5-state Potts model on the fcc lattice, with J₁ and J₃

The infinite fcc lattice consists of the integer points (x, y, z) with x + y + z even, with metric R² = x² + y² + z². Each site has one of 5 colours s, and H = Σ J δ(sᵢ, sⱼ), counting each pair once, with couplings labelled by symmetry class.

class | R² | example | pairs per site
1 | 2 | (0,0,0) to (1,1,0) | 6
3 | 6 | (0,0,0) to (2,1,1) | 12

Bound the ground-state energy per site, E₀, for (J₁, J₃) = (−3, 1), (3, −2), (−1, 1) and (3, −1).

With spatial averages P = ⟨δ(sᵢ, sⱼ)⟩, the energy per site is E = 6J₁P₁ + 12J₃P₃. An inequality that holds in every state of a small cluster can be averaged over all the cluster's symmetry images. That makes it a linear constraint on these moments in any configuration, periodic or not. Below, a, b, c, … are the values on a cluster's sites, in order, and brackets give the classes of their pairs. Each step adds a constraint that the last optimum violates, and minimizes E again. The steps were picked from a wider search, with the final certificate known.

For (−3, 1), E = −18P₁ + 12P₃. Term by term, E ≥ −18 at the moments (P₁, P₃) = (1, 0).
On the triangle a (0,0,0), b (1,1,0), c (−1,0,1) [ab, ac in class 1; bc in 3], weights −1, 1, 1 give ⟨Σ N²⟩ = 3 − 4P₁ + 2P₃ ≥ 1, or L₁ = 1 − 2P₁ + P₃ ≥ 0. Here N is the total weight of the sites of one colour, and 5 integers with a given sum have the least Σ N² when as equal as possible. It was −1 at the last optimum; now linear programming gives E ≥ −9 at (1/2, 0).
On the centred triangle a (0,1,−1), b (−1,−1,0), c (0,0,0), d (1,0,1) [ac, bc, cd in 1; ab, ad, bd in 3], weights 1, 1, −1, 1 give ⟨Σ N²⟩ = 4 − 6P₁ + 6P₃ ≥ 1+1, or L₂ = 1 − 3P₁ + 3P₃ ≥ 0. It was −1/2; now E ≥ −8 at (2/3, 1/3).
The certificate is E + 8 = 6L₁ + 2L₂, in which no term is negative. From above, a search of periodic cells suggests colour 1 where z ≡ 0, 1 mod 4; otherwise colour 2 (4-site cell). Per cell 16 of 24 and 16 of 48 pairs are alike, which matches the optimum, so E₀ = −8.
Relative to the ordering energy (a uniformly random configuration’s energy minus this one’s), −6/5 + 8 = 34/5, the gap went 147%, 15%, 0, and dropping one constraint reopens it to 29% (L₁) or 15% (L₂). For general couplings the multipliers are −6J₁ − 12J₃ on L₁ and 2J₁ + 8J₃ on L₂. Varying J₃ alone, the proof holds for 3/4 ≤ J₃ ≤ 3/2. Below 3/4 the structure is beaten by colour 1 everywhere, with moments (1, 1). Above 3/2 it is beaten by colour 1 where z ≡ 0 mod 3; colour 2 for 2; otherwise colour 3 (3-site cell), with moments (1/3, 0).

For (3, −2), E = 18P₁ − 24P₃. With L₁ and L₂, E ≥ −24 at (0, 1).
On (2,0,0), (1,1,0), (0,−1,1) [ab in 1; ac, bc in 3], weights 1, 1, −1 give ⟨Σ N²⟩ = 3 + 2P₁ − 4P₃ ≥ 1, or L₃ = 1 + P₁ − 2P₃ ≥ 0. It was −1; now E ≥ −12 at (0, 1/2).
On the tetrahedron a (0,−1,−1), b (2,0,0), c (1,1,0), d (1,0,1) [bc, bd, cd in 1; ab, ac, ad in 3], weights −1, 1, 1, 1 give ⟨Σ N²⟩ = 4 + 6P₁ − 6P₃ ≥ 1+1, or L₄ = 1 + 3P₁ − 3P₃ ≥ 0. It was −1/2; now E ≥ −10 at (1/3, 2/3).
The certificate is E + 10 = 6L₃ + 4L₄. Take colour 1 where 2x + z ≡ 0, 1 mod 4; otherwise colour 2 (4-site cell). Per cell 8 of 24 and 32 of 48 pairs are alike, which matches the optimum, so E₀ = −10.
Relative to the ordering energy, −6/5 + 10 = 44/5, the gap went 159%, 23%, 0, and dropping one constraint reopens it to 23% (L₃) or 23% (L₄). As P₃ = 2/3 − L₃ + (1/3)L₄, any configuration within ε of E₀ has 2/3 − (1/6)ε ≤ P₃ ≤ 2/3 + (1/12)ε.

For (−1, 1), E = −6P₁ + 12P₃. With L₁ to L₄, E ≥ −2 at (1/3, 0).
The certificate is E + 2 = 2L₂ + 6P₃. Take colour 1 where z ≡ 0 mod 3; colour 2 for 2; otherwise colour 3 (3-site cell). Per cell 6 of 18 and 0 of 36 pairs are alike, which matches the optimum, so E₀ = −2.
Relative to the ordering energy, 6/5 + 2 = 16/5, dropping one constraint reopens the gap to 31% (L₂). For general couplings the multipliers are −2J₁ on L₂ and 6J₁ + 12J₃ on P₃. Varying J₃ alone, the proof holds for J₃ ≥ 1/2. Below 1/2 the structure is beaten by colour 1 where z ≡ 0, 1 mod 4; otherwise colour 2 (4-site cell), with moments (2/3, 1/3).

For (3, −1), E = 18P₁ − 12P₃. With L₁ to L₄, E ≥ −4 at (0, 1/3).
The certificate is E + 4 = 4L₄ + 6P₁. Take colour 1 where 2x + z ≡ 0 mod 4; colour 2 for 2; colour 3 for 3; otherwise colour 4 (4-site cell). Per cell 0 of 24 and 16 of 48 pairs are alike, which matches the optimum, so E₀ = −4.
Relative to the ordering energy, 6/5 + 4 = 26/5, dropping one constraint reopens the gap to 38% (L₄). The simpler choice of colour 1 everywhere has moments (1, 1), so the certificate's nonzero terms are L₄ = 1 and P₁ = 1, and it lies 4·1 + 6·1 = 10 above the lower bound.

The searches whose results were kept took 0.01 s, with candidate clusters and inequalities already listed.